Building Bazley's bound for ¹A₁, ³A₁ and ³B₂ in He₃H⁵⁺ (triangle with a tail, R = 1.25 bohr)

Two electrons move in the continuum around fixed nuclei: He(1), He(2) and H form an equilateral triangle of side R, and He(3) is a distance R beyond H, on the line from the triangle's centre, where R = 1.25. In atomic units Ĥ = h₁ + h₂ + 1/r₁₂, with h = −∇²/2 − 2/r_He(1) − 2/r_He(2) − 1/r_H − 2/r_He(3). Energies omit the nuclear repulsion, 3·2/1.25 + 4/1.25 + 2·4/2.415 ≈ 11.313. The point group is C2v, with He(1) at (0, 0.63, −0.82), He(2) at (0, −0.63, −0.82), H at (0, 0, 0.26) and He(3) at (0, 0, 1.51). In each of the sectors ¹A₁ (totally symmetric), ³A₁ and ³B₂ (transforming like y), the levels are E₀ ≤ E₁ ≤ …, with each multiplet counted once. Which configurations carry the lower bound on E₀?

Bounds are rounded outwards (lower ones down, upper ones up). Gaps and percentages come from the printed numbers.

The states of h below −1.16 are counted by the eigenvalues above 1 of its Birman–Schwinger kernel. Expanding that in 2024 Sturmians, with a bound on the rest, shows that eigenvalue number 29 is at most 0.983, so there are only 28: 12×a₁ + 7×b₂ + 6×b₁ + 3×a₂. Gaussian orbitals |i⟩ approximate those, and 4×a₁ + 3×b₂ + b₁ + a₂ more, marked °, allow for correlation. Bounds on their residuals prove h ≥ Σ eᵢ|i⟩⟨i| − 1.16(1 − P), where P projects on all 37. These are the main ones used below, with their radius about the centre of charge, their mean inverse distance from each kind of centre (which shows where they sit) and their e:

orbital | √⟨r²⟩ | ⟨1/r_He(1)⟩ | ⟨1/r_H⟩ | ⟨1/r_He(3)⟩ | e
1a₁ | 1.06 | 1.43 | 1.06 | 0.50 | −5.797
2a₁ | 1.44 | 0.60 | 1.04 | 1.69 | −4.633
1b₂ | 1.29 | 1.50 | 0.78 | 0.43 | −4.363
3a₁ | 1.47 | 0.76 | 1.19 | 1.12 | −3.452
2b₂ | 1.8 | 0.60 | 0.72 | 0.68 | −2.647
4a₁ | 2.1 | 0.62 | 0.59 | 0.45 | −2.545
5a₁ | 2.2 | 0.67 | 0.61 | 0.43 | −2.278
6a₁ | 2.3 | 0.51 | 0.57 | 0.50 | −2.111
3b₂ | 2.7 | 0.57 | 0.46 | 0.32 | −1.977
10a₁ | 3.7 | 0.36 | 0.36 | 0.32 | −1.442
7b₂ | 4.5 | 0.33 | 0.30 | 0.23 | −1.186
14a₁° | 2.4 | 0.86 | 0.88 | 0.58 | −0.771
10b₂° | 2.7 | 1.05 | 0.66 | 0.37 | −0.318

Without repulsion a configuration has its bare energy, the sum of its e. A state with an electron outside P is only known to lie above −5.797 − 1.16 = −6.957, a ceiling on every bound from these orbitals. Bazley's projection restores part of the repulsion: by Cauchy–Schwarz, 1/r₁₂ is at least the operator that is (Q r₁₂ Q)⁻¹ on a set Q of configurations and 0 elsewhere, so that replacement lowers every level. A bound is set either by an eigenvalue of the matrix inside Q or by something left outside. Q starts from the lowest configuration. Each later step adds the lowest one outside if that holds the bound down, and otherwise the one that gains most at that step. The first few give a certificate: with their bare energies D on a diagonal and a rounded matrix M ≥ Q r₁₂ Q, completing squares in D + M⁻¹ − x leaves as many negative ones as there are eigenvalues below x. That is done with the exact M⁻¹ and shown rounded, without terms under 0.0005, and rounding M and x can leave it a little below the table's row for the same configurations. The conclusions use each table's last row, and not these short certificates.

¹A₁ has 16·17/2 (a₁⊗a₁) + 10·11/2 (b₂⊗b₂) + 7·8/2 (b₁⊗b₁) + 4·5/2 (a₂⊗a₂) = 229 configurations. From above, 256 correlated Gaussians give −10.5424, which leaves 1.0516 to recover from bare (1a₁)².

added to Q | its bare energy | bound set by | E₀ ≥ | recovered
(1a₁)² | −5.797 − 5.797 = −11.594 | Q's matrix | −10.721 | 83.0%
(1b₂)² | −4.363 − 4.363 = −8.726 | Q's matrix | −10.695 | 85.5%
1a₁ 4a₁ | −5.797 − 2.545 = −8.342 | Q's matrix | −10.678 | 87.1%
1a₁ 2a₁ | −5.797 − 4.633 = −10.430 | Q's matrix | −10.671 | 87.8%
2a₁ 3a₁ | −4.633 − 3.452 = −8.085 | Q's matrix | −10.666 | 88.2%
(2a₁)² | −4.633 − 4.633 = −9.266 | Q's matrix | −10.662 | 88.6%
(3a₁)² | −3.452 − 3.452 = −6.904 | Q's matrix | −10.657 | 89.1%
all 229 |  | Q's matrix | −10.602 | 94.3%

For the first three, with x = −10.679:

rows of M | rows of M⁻¹, to four decimals | diagonal of D + M⁻¹ − x
1.146  −0.251  −0.251 | 0.9290  0.1584  0.0992 | 0.0140
−0.251  1.363  0.174 | 0.1584  0.7686  −0.0454 | 2.7216
−0.251  0.174  2.072 | 0.0992  −0.0454  0.4985 | 2.8355

The quadratic form is about 2.835(v₃ + 0.035v₁ − 0.016v₂)² + 2.721(v₂ + 0.059v₁)² + 0.0012v₁². Outside Q nothing is below 1a₁ 2a₁ at −10.430, so E₀ ≥ −10.679, against the table's −10.678.

³A₁ has 16·15/2 (a₁⊗a₁) + 10·9/2 (b₂⊗b₂) + 7·6/2 (b₁⊗b₁) + 4·3/2 (a₂⊗a₂) = 192 configurations. From above, 256 correlated Gaussians give −9.8916, which leaves 0.5384 to recover from bare 1a₁ 2a₁.

added to Q | its bare energy | bound set by | E₀ ≥ | recovered
1a₁ 2a₁ | −5.797 − 4.633 = −10.430 | Q's matrix | −9.946 | 89.9%
2a₁ 3a₁ | −4.633 − 3.452 = −8.085 | Q's matrix | −9.931 | 92.7%
1a₁ 3a₁ | −5.797 − 3.452 = −9.249 | Q's matrix | −9.924 | 94.0%
1a₁ 5a₁ | −5.797 − 2.278 = −8.075 | Q's matrix | −9.922 | 94.4%
1a₁ 6a₁ | −5.797 − 2.111 = −7.908 | Q's matrix | −9.920 | 94.7%
1b₂ 2b₂ | −4.363 − 2.647 = −7.010 | Q's matrix | −9.919 | 94.9%
2a₁ 4a₁ | −4.633 − 2.545 = −7.178 | Q's matrix | −9.918 | 95.1%
all 192 |  | Q's matrix | −9.908 | 97.0%

For the first three, with x = −9.925:

rows of M | rows of M⁻¹, to four decimals | diagonal of D + M⁻¹ − x
2.066  −0.401  −0.330 | 0.5166  0.0966  0.0864 | 0.0116
−0.401  2.015  0.144 | 0.0966  0.5172  −0.0235 | 2.3572
−0.330  0.144  1.812 | 0.0864  −0.0235  0.5695 | 1.2455

The quadratic form is about 2.357(v₂ + 0.041v₁ − 0.010v₃)² + 1.245(v₃ + 0.070v₁)² + 0.0015v₁². Outside Q nothing is below 1a₁ 4a₁ at −8.342, so E₀ ≥ −9.925, against the table's −9.924.

³B₂ has 16·10 (a₁⊗b₂) + 7·4 (b₁⊗a₂) = 188 configurations. From above, 256 correlated Gaussians give −9.4166, which leaves 0.7434 to recover from bare 1a₁ 1b₂.

added to Q | its bare energy | bound set by | E₀ ≥ | recovered
1a₁ 1b₂ | −5.797 − 4.363 = −10.160 | Q's matrix | −9.506 | 88.0%
1b₂ 4a₁ | −4.363 − 2.545 = −6.908 | Q's matrix | −9.493 | 89.7%
1a₁ 3b₂ | −5.797 − 1.977 = −7.774 | Q's matrix | −9.489 | 90.3%
1b₂ 14a₁° | −4.363 − 0.771 = −5.134 | Q's matrix | −9.485 | 90.8%
1b₂ 10a₁ | −4.363 − 1.442 = −5.805 | Q's matrix | −9.482 | 91.2%
1a₁ 10b₂° | −5.797 − 0.318 = −6.115 | Q's matrix | −9.479 | 91.6%
1a₁ 7b₂ | −5.797 − 1.186 = −6.983 | Q's matrix | −9.476 | 92.0%
all 188 |  | Q's matrix | −9.447 | 95.9%

For the first three, with x = −9.49:

rows of M | rows of M⁻¹, to four decimals | diagonal of D + M⁻¹ − x
1.529  −0.276  0.191 | 0.6736  0.0778  −0.0443 | 0.0036
−0.276  2.251  −0.243 | 0.0778  0.4580  0.0389 | 3.0400
0.191  −0.243  2.480 | −0.0443  0.0389  0.4104 | 2.1264

The quadratic form is about 3.040(v₂ + 0.026v₁ + 0.013v₃)² + 2.126(v₃ − 0.021v₁)² + 0.0006v₁². Outside Q nothing is below 2a₁ 1b₂ at −8.996, so E₀ ≥ −9.49, against the table's −9.489.

Taking out of the full Q every configuration with an orbital of one symmetry lowers the bounds by:

orbitals | ¹A₁ | ³A₁ | ³B₂
a₁ | 0.992 (to bare (1a₁)²) | 0.522 (to bare 1a₁ 2a₁) | 0.713 (to bare 1a₁ 1b₂)
b₂ | 0.038 | 0.003 | 0.713 (to bare 1a₁ 1b₂)
b₁ | 0.007 | 0.001 | 0.002
a₂ | 0.001 | under 0.001 | 0.002

The full bounds took 38 s. In the vector that attains each (uncertified), the slack comes from the projected repulsion and from replacing h by e. Those two parts reach from the unrounded bound up to that vector's own true energy, and so need not add up to the gap to the Gaussians' upper bound. That gap is also given relative to the ionization energy (the ion's ground energy, from a separate trial function, less this level's upper bound: −5.788 + 10.542 = 4.754 for ¹A₁, −5.788 + 9.891 = 4.103 for ³A₁, −5.788 + 9.416 = 3.628 for ³B₂).

sector | leading weights | true − projected repulsion | ⟨h₁ + h₂⟩ − bare | gap
¹A₁ | (1a₁)² 0.963, 1a₁ 2a₁ 0.022, (1b₂)² 0.0056 | 0.9739 − 0.9222 = 0.0517 | 0.0166 | 0.0596 (1.3%)
³A₁ | 1a₁ 2a₁ 0.990, 1a₁ 3a₁ 0.0063, 2a₁ 3a₁ 0.0020 | 0.5110 − 0.5068 = 0.0042 | 0.0129 | 0.0164 (0.40%)
³B₂ | 1a₁ 1b₂ 0.993, 2a₁ 1b₂ 0.0018, 1b₂ 4a₁ 0.0012 | 0.7067 − 0.6962 = 0.0105 | 0.0209 | 0.0304 (0.84%)